Consistent marginals for the spin-½ Heisenberg tetramerized chain

Each cell n ∈ ℤ has spins aₙ, bₙ, cₙ and dₙ of length ½ (ħ = 1), and

H = Σₙ [aₙ·bₙ + bₙ·cₙ + cₙ·dₙ − 0.75 dₙ·aₙ₊₁].

Bound the ground-state energy per cell, e, by requiring a cluster's density matrix to look translation invariant.

Gaps and percentages come from the printed, rounded numbers.

On the consecutive sites a₁, b₁, c₁, d₁, a₂, b₂, c₂, d₂ (written a₁…d₂), sharing each term equally among its copies gives

K = (1/2) (a₁·b₁ + a₂·b₂ + b₁·c₁ + b₂·c₂ + c₁·d₁ + c₂·d₂) − (3/4) d₁·a₂,

whose translates add up to H. The lowest sectors of K begin at −1.69621 for total spin 0 (14 multiplets), −1.441 for 1 (28) and −1.120 for 2 (20). So e ≥ −1.6963 (bounds are verified and rounded outwards). Averaged over translations, the true state has the same reduced density matrix (marginal) on a₁…d₁ and a₂…d₂, and minimizing ⟨K⟩ under that condition raises the bound to −1.67291. To see what matters, each row below requires one more operator to have the same mean on all its copies in the cluster. Each was picked for its gain and simplicity, from up to 13 tried at that step.

operator | copies' means in the previous optimal density matrix | e ≥ | part of the full gain so far
aₙ·bₙ | −0.673, −0.627 | −1.6933 | 13%
cₙ·dₙ | −0.611, −0.690 | −1.67291 | 100%

The multipliers of these conditions add terms that cancel between translates. Rounded, they give the certificate

K′ = 0.1 a₁·b₁ + 0.9 a₂·b₂ + 0.5 b₁·c₁ + 0.5 b₂·c₂ + 0.9 c₁·d₁ + 0.1 c₂·d₂ − 0.75 d₁·a₂.

The lowest sectors of K′ begin at −1.67321 for total spin 0, −1.599 for 1 and −1.511 for 2. So e ≥ −1.6733. The last row's −1.67291 uses the multipliers before rounding, in a separate certificate.

Matrix-product states of bond dimension χ give e ≤ −1.573 (χ = 2), −1.6649 (χ = 4) and −1.66568 (χ = 8 to 32). The best product state found has −0.93750, so the correlation energy is about 0.72818. The table's three lower bounds impose no condition, equal means for the terms of H, and equal marginals. The gap from the third to −1.66568 is given relative to the correlation energy.

best cluster tried of each length | states | no condition | terms of H | marginals | gap | time
a₁…a₂ | 32 | −1.699 | −1.699 | −1.699 | 4.6% | 0.05 s
b₁…c₂ | 64 | −1.681 | −1.681 | −1.681 | 2.1% | 0.03 s
a₁…c₂ | 128 | −1.727 | −1.6730 | −1.67291 | 0.99% | 0.09 s
a₁…d₂ | 256 | −1.6963 | −1.67291 | −1.67291 | 0.99% | 0.2 s
a₁…a₃ | 512 | −1.683 | −1.6681 | −1.6677 | 0.28% | 0.2 s
d₁…a₄ | 1024 | −1.6711 | −1.66681 | −1.66641 | 0.10% | 0.2 s
c₁…a₄ | 2048 | −1.701 | −1.66669 | −1.66611 | 0.059% | 1 s
b₁…a₄ | 4096 | −1.699 | −1.66630 | −1.66598 | 0.041% | 7 s

Hence −1.66598 ≤ e ≤ −1.66568. The lower bound comes from the marginals on b₁…a₄, by a separate certificate that is not printed. On b₁…a₄, operators outside H close 52% of the gap left at −1.66630.

uncertified mean | optimum on 8 spins | on 12 | trial state
aₙ·bₙ | −0.648 | −0.656 | −0.656
bₙ·cₙ | −0.280 | −0.266 | −0.265
cₙ·dₙ | −0.648 | −0.656 | −0.656
dₙ·aₙ₊₁ | 0.130 | 0.119 | 0.118

The optimum has entropy under 0.01 bits on a₁…d₂ but 0.41 on a₁…d₁, a drop that no translation-invariant state can have. On b₁…a₄ the drop is 0.42 bits.

With coefficient g on O = dₙ·aₙ₊₁, equal marginals within c₁…a₄ and freshly optimized trial states with χ ≤ 16 give:

g | e ≥ | e ≤ | product state | gap | ⟨O⟩ at the optimum | in the trial state
−0.375 | −1.629982 | −1.629897 | −0.843750 | 0.011% | 0.070 | 0.070
−0.75 | −1.66611 | −1.66568 | −0.93750 | 0.059% | 0.119 | 0.118
−1.125 | −1.71746 | −1.71657 | −1.03125 | 0.13% | 0.153 | 0.151
−1.5 | −1.7793 | −1.7778 | −1.1250 | 0.23% | 0.176 | 0.174
−2.25 | −1.9225 | −1.9202 | −1.3125 | 0.38% | 0.203 | 0.202